Young-diagram inequalities for an SU(3) strip with three sites and six squares per cell

For each n ∈ ℤ, the sites aₙ, bₙ and cₙ have three states (colours), P swaps two sites, and

H = Σₙ [P(aₙ, bₙ) + P(aₙ, cₙ) + P(aₙ, aₙ₊₁) + P(bₙ, bₙ₊₁) + P(bₙ, cₙ₊₁) + P(cₙ, bₙ₊₁)].

Bound the ground-state energy per cell, e, in exact rationals.

Bounds and percentage ranges are rounded outwards (lower ends down, upper ends up), but values after ≈ are rounded to the nearest. The gap and percentages come from the printed bounds.

Averaged over n, let x = ⟨P(aₙ, bₙ)⟩, y = ⟨P(aₙ, cₙ)⟩, z = ⟨P(aₙ, aₙ₊₁)⟩, u = ⟨P(bₙ, bₙ₊₁)⟩ and v = ⟨P(bₙ, cₙ₊₁) + P(cₙ, bₙ₊₁)⟩/2, so that e = x + y + z + u + 2v. A block here is two groups of sites, with one coupling inside each and one between them. The sum P(A) of all swaps in a group equals Σ(column − row) over the boxes of its Young diagram, which has at most three rows and is written by row lengths. The swaps across are P(A; B) = P(A ∪ B) − P(A) − P(B), and α⊗β → γ gives the diagrams of A, B and A ∪ B. A block's lowest level, averaged over its images under the lattice's symmetries, is a linear inequality on the means, and a linear program combines these.

Single bonds give x ≥ −1, y ≥ −1, z ≥ −1, u ≥ −1 and v ≥ −1, so e ≥ −1 − 1 − 1 − 1 − 2 = −6. Such blocks of three gain nothing in x, y, z, u and v alone.

Blocks of four sites:
- P(a₁, b₂; c₁, a₂) is least for [11]⊗[2] → [211], at −2 + 1 − 1 = −2, tied with [2]⊗[11] → [211] and [2]⊗[2] → [22], so x + y + z + v ≥ −2 (the last optimum had −4).
- P(b₁, b₃; b₂, c₂) is least for [11]⊗[2] → [211], at −2 + 1 − 1 = −2, tied with [2]⊗[11] → [211] and [2]⊗[2] → [22], so u + v ≥ −1 (was −2).
Then e = (x + y + z + v) + (u + v) ≥ −2 − 1 = −3. An optimal point is x = 0, y = −1, z = −1/2, u = −1/2, v = −1/2. Such blocks of five or six gain nothing in x, y, z, u and v alone.

All two-group blocks of up to six among nine consecutive sites (ordered a₁, b₁, c₁, a₂, …), with 18 unknowns, give e ≥ −2.9587 from 16 inequalities, a separate certificate that is not printed.

From above, take products of antisymmetrized blocks. A swap is −1 inside one, and between blocks its mean is the chance of equal colours. Periods of 1, 2, 3 and 4 cells were searched.
- Single sites, repeated every two cells: give colour 1 to a₁, b₂, c₂ and colour 2 to b₁, c₁, a₂. Then x = 0, y = 0, z = 0, u = 0 and v = 0, so e ≤ 0.
- Pairs, repeated every three cells: antisymmetrize a₂a₃ in colours {1, 2}, b₂c₃ in colours {2, 3} and c₂b₃ in colours {2, 3}; give colour 1 to b₁, c₁ and colour 3 to a₁. Then x = (0 + 2×1/4)/3 = 1/6, y = (0 + 2×1/4)/3 = 1/6, z = (2×0 − 1)/3 = −1/3, u = (2×0 + 1/2)/3 = 1/6 and v = (4×0 − 2×1)/6 = −1/3, so e ≤ −1/2 = −0.5.
- Up to three sites, repeated every cell: antisymmetrize a₁b₁c₁ in a singlet. Then x = −1, y = −1, z = 1/3, u = 1/3 and v = 1/3, so e ≤ −2/3 ≈ −0.6667.

Numerically, weighted clusters of 9 sites certify e ≥ −2.492 (0.8 s for the best cluster tried), and a matrix-product state of bond dimension 32 certifies e ≤ −1.827 (6 s). The gap between the rational bounds −2.9587 (from all two-group blocks) and −2/3 is 2.29, about 60% of the best upper bound's depth below the infinite-temperature energy of 2. By the numerical bounds, the rational lower bound's own error is 20 to 50% of that gap.

The matrix-product state has x = −0.120, y = −0.281, z = −0.394, u = −0.222 and v = −0.405 (uncertified).

With coupling J on the v bonds, e = x + y + z + u + 2Jv. Keep to coupled pairs. Other blocks then matter too:
- P(a₁, b₂; b₁, c₁) is least for [11]⊗[2] → [211], at −2 + 1 − 1 = −2, tied with [2]⊗[11] → [211] and [2]⊗[2] → [22], so x + y + u + v ≥ −2.
- P(a₁, c₂, a₃; a₂) is least for [21]⊗[1] → [211], at −2 − 0 = −2, so y + 2z ≥ −2.
- P(b₁, a₂, b₃; b₂) is least for [21]⊗[1] → [211], at −2 − 0 = −2, so x + 2u ≥ −2.
- P(a₁, b₂, c₂, a₃; a₂) is least for [22]⊗[1] → [221], at −2 − 0 = −2, tied with [31]⊗[1] → [311], so x + y + 2z ≥ −2.

J | optimal x, y, z, u, v | e ≥
0 to 1/2 | 0, −1, −1/2, −1, 0 | −5/2
1/2 to 1 | 0, −1, −1/2, −1/2, −1/2 | −2 − J
1 to 4 | 0, 0, −1, 0, −1 | −1 − 2J